The best shape of cluster for the spinless t–V model on the anisotropic triangular lattice at n = 2/5

Spinless fermions move on an infinite two-dimensional lattice. The bond vectors, in the lattice basis, are of two types:
  α (sides): (1,0), (0,1), with t = 1, V = −1
  β (one diagonal): (1,1), with t = 0.5, V = −0.5
Each site has six bonds.

  H = Σ_bonds [−t T_ij + V n_i n_j],

with T_ij = c†_i c_j + h.c. and n_i = c†_i c_i. There are n = 2/5 fermions per site, and e is the ground-state energy per site.

Which of these clusters of seven sites gives the highest lower bound on e? Sites are named by position, so 10 is the site at (1,0).
  (a) 00 01 12 23 34 45 56
  (b) 00 01 12 22 23 34 45
  (c) 02 03 11 12 20 21 31
  (d) 00 01 10 12 22 23 33
  (e) 00 01 02 10 11 13 20
  (f) 00 01 02 10 12 13 23
  (g) 00 01 02 10 11 12 21
  (h) 00 01 02 10 11 12 22
  (i) 00 01 10 11 12 21 22

Bounds are rounded outwards (lower ones down, upper ones up). Gaps come from the printed numbers.

Averaging a ground state over the lattice's symmetries keeps its energy and gives equivalent terms equal means. So if a cluster operator h has the same total coefficient, for each type of term, as one cell of H − μ Σ n_i, then e − 0.4μ = ⟨h⟩, which is at least the lowest level λ of h over all sectors of particle number. Each bound has its own best μ, and a cluster's means refer to a mixture of the lowest states of h with the right density. A cell has two α bonds and one β bond, so with the sites numbered as listed, equal weights are:
cluster | bonds | shape | weight of a bond (α, β) | of a site
(a) | α 12, β 23 34 45 56 67 | path | 2, 1/5 | 1/7
(b) | α 12 34 45, β 23 35 56 67 | triangle, four dangling sites | 2/3, 1/4 | 1/7
(c) | α 12 14 34 36 56 67, β 57 | triangle, four dangling sites | 1/3, 1 | 1/7
(d) | α 12 13 45 56 67, β 24 46 57 | two triangles, three dangling sites | 2/5, 1/3 | 1/7
(e) | α 12 14 23 25 45 47, β 15 36 | two triangles, three dangling sites | 1/3, 1/2 | 1/7
(f) | α 12 14 23 35 56 67, β 25 36 57 | three triangles, two dangling sites | 1/3, 1/3 | 1/7
(g) | α 12 14 23 25 36 45 56 57, β 15 26 47 | five triangles | 1/4, 1/3 | 1/7
(h) | α 12 14 23 25 36 45 56 67, β 15 26 57 | five triangles | 1/4, 1/3 | 1/7
(i) | α 12 13 24 34 45 46 57 67, β 14 25 36 47 | six triangles | 1/4, 1/4 | 1/7

Upper bounds come from trial states. Uncorrelated sites, filled at random, have energy −0.4. A Hartree–Fock state with about equal densities on all sites gives e ≤ −1.2036. Separate strips holding 13/15 of the bonds, in matrix-product states of bond dimension 50, give e ≤ −1.1452. A gap is the distance from a lower bound to −1.2036, relative to the energy −0.4 + 1.2036 = 0.8036 gained over the uncorrelated sites.

Each bound is at its best μ. N lists the particle numbers in one optimal mixture, with uncertified probabilities.
cluster | equal weights | optimized weights | gap | N | seconds
(a) | −2.3032 | −1.9054 | 87% | 1 (0.02), 2 (0.25), 3 (0.67), 4 (0.05), 5 (0.01) | 0.4
(b) | −1.9870 | −1.7229 | 65% | 2 (0.276), 3 (0.648), 4 (0.076) | 0.4
(c) | −1.7331 | −1.6184 | 52% | 1 (0.012), 2 (0.299), 3 (0.594), 4 (0.069), 5 (0.025), others (0.001) | 0.4
(d) | −1.6809 | −1.6095 | 51% | 1 (0.006), 2 (0.275), 3 (0.636), 4 (0.080), others (0.003) | 0.4
(e) | −1.6164 | −1.5046 | 37% | 2 (0.49), 3 (0.38), 5 (0.11), 6 (0.02) | 0.2
(f) | −1.6166 | −1.5646 | 45% | 2 (0.213), 3 (0.779), 5 (0.006), others (0.002) | 0.4
(g) | −1.4675 | −1.3872 | 23% | 2 (0.353), 3 (0.564), 4 (0.014), 5 (0.069) | 0.5
(h) | −1.4799 | −1.4150 | 26% | 1 (0.01), 2 (0.18), 3 (0.81) | 0.4
(i) | −1.4326 | −1.3546 | 19% | 1 (0.07), 2 (0.36), 3 (0.46), 5 (0.03), 6 (0.08) | 0.2

Cluster (i) is best either way. Reweighting helps (a) most, by 0.3978.

The weights of (a), at μ = −3.91, round to
  h = −2 T_12 − 0.42 T_23 − 0.08 T_34 − 2 n_1 n_2 − 0.41 n_2 n_3 − 0.09 n_3 n_4 + 1.66 n_1 + 2 n_2 + 0.18 n_3 + 0.07 n_4.
With 0, 1, 2, … fermions the lowest levels are about 0.00, −0.344, −0.344, −0.344, −0.344, −0.340, −0.26, 1.41. The proved minimum gives e ≥ −0.3436 − 3.91 × 0.4 = −1.9076. A separate certificate, not shown, has less rounded coefficients, and its own minimum over all particle numbers gives −1.9054.

The weights of (g), at μ = −2.281, round to
  h = −0.137 T_12 − 0.106 T_14 − 0.049 T_23 − 0.454 T_25 − 0.036 T_36 − 0.419 T_45 − 0.413 T_56 − 0.386 T_57 − 0.385 T_15 − 0.077 T_26 − 0.038 T_47 − 0.07 n_1 n_2 − 0.028 n_1 n_4 − 0.088 n_2 n_3 − 0.496 n_2 n_5 − 0.066 n_3 n_6 − 0.469 n_4 n_5 − 0.405 n_5 n_6 − 0.378 n_5 n_7 − 0.432 n_1 n_5 − 0.075 n_2 n_6 + 0.007 n_4 n_7 + 0.211 n_1 + 0.299 n_2 + 0.062 n_3 + 0.2 n_4 + 1.074 n_5 + 0.247 n_6 + 0.188 n_7.
The levels are about 0.00, −0.473, −0.475, −0.475, −0.474, −0.474, −0.442, −0.22. The proved minimum gives e ≥ −0.4748 − 2.281 × 0.4 = −1.3872.

For (i), at μ = −2.33, h is the sum over rows of the coefficient times the average of the operators.
operators | equal share | mean at equal shares (uncertified) | optimized coefficient, rounded
T_ij on α bonds, total −2:
  T_12, T_13, T_57, T_67 | 1/2 | 0.51 | −0.24
  T_24, T_34, T_45, T_46 | 1/2 | 0.43 | −1.76
T_ij on β bonds, total −0.5:
  T_14, T_47 | 1/2 | 0.36 | −0.44
  T_25, T_36 | 1/2 | 0.39 | −0.06
n_i n_j on α bonds, total −2:
  n_1 n_2, n_1 n_3, n_5 n_7, n_6 n_7 | 1/2 | 0.11 | −0.1
  n_2 n_4, n_3 n_4, n_4 n_5, n_4 n_6 | 1/2 | 0.14 | −1.9
n_i n_j on β bonds, total −0.5:
  n_1 n_4, n_4 n_7 | 1/2 | 0.14 | −0.53
  n_2 n_5, n_3 n_6 | 1/2 | 0.13 | 0.03
n_i, total 2.33:
  n_1, n_7 | 2/7 | 0.38 | 0.28
  n_2, n_3, n_5, n_6 | 4/7 | 0.40 | 0.83
  n_4 | 1/7 | 0.46 | 1.22
The levels are about 0.00, −0.421, −0.422, −0.424, −0.415, −0.422, −0.422, −0.17. The proved minimum gives e ≥ −0.4237 − 2.33 × 0.4 = −1.3557. A separate certificate with less rounded coefficients gives −1.3546. Equal weights let ⟨n_4⟩ exceed ⟨n_1⟩ by 0.08, and the optimum brings both to about 0.40.

The gap 0.1510 of (i) splits among the terms of H by the difference of their uncertified means:
term | coefficient per site | mean in the bound | in the best trial state | part of the gap
T_ij on α bonds | −2 | 0.4322 | 0.3778 | 0.1088
T_ij on β bonds | −0.5 | 0.2740 | 0.2550 | 0.0095
n_i n_j on α bonds | −2 | 0.1376 | 0.1243 | 0.0266
n_i n_j on β bonds | −0.5 | 0.1561 | 0.1438 | 0.0062
These approximate parts add up to 0.1511.

Two shapes can share H, each adding its own λ. Pairing (i) with (a), (b), (c), (d), (e), (f), (g) or (h) gains nothing at this precision.

Result: −1.3546 ≤ e ≤ −1.2036, a gap of 19%. The lower bound comes from the separate certificate for cluster (i).

With V set to zero, the optimized bounds become (a) −1.8523, (b) −1.5800, (c) −1.3994, (d) −1.4181, (e) −1.2181, (f) −1.3511, (g) −1.0921, (h) −1.1308 and (i) −1.0391, so the lead is unchanged.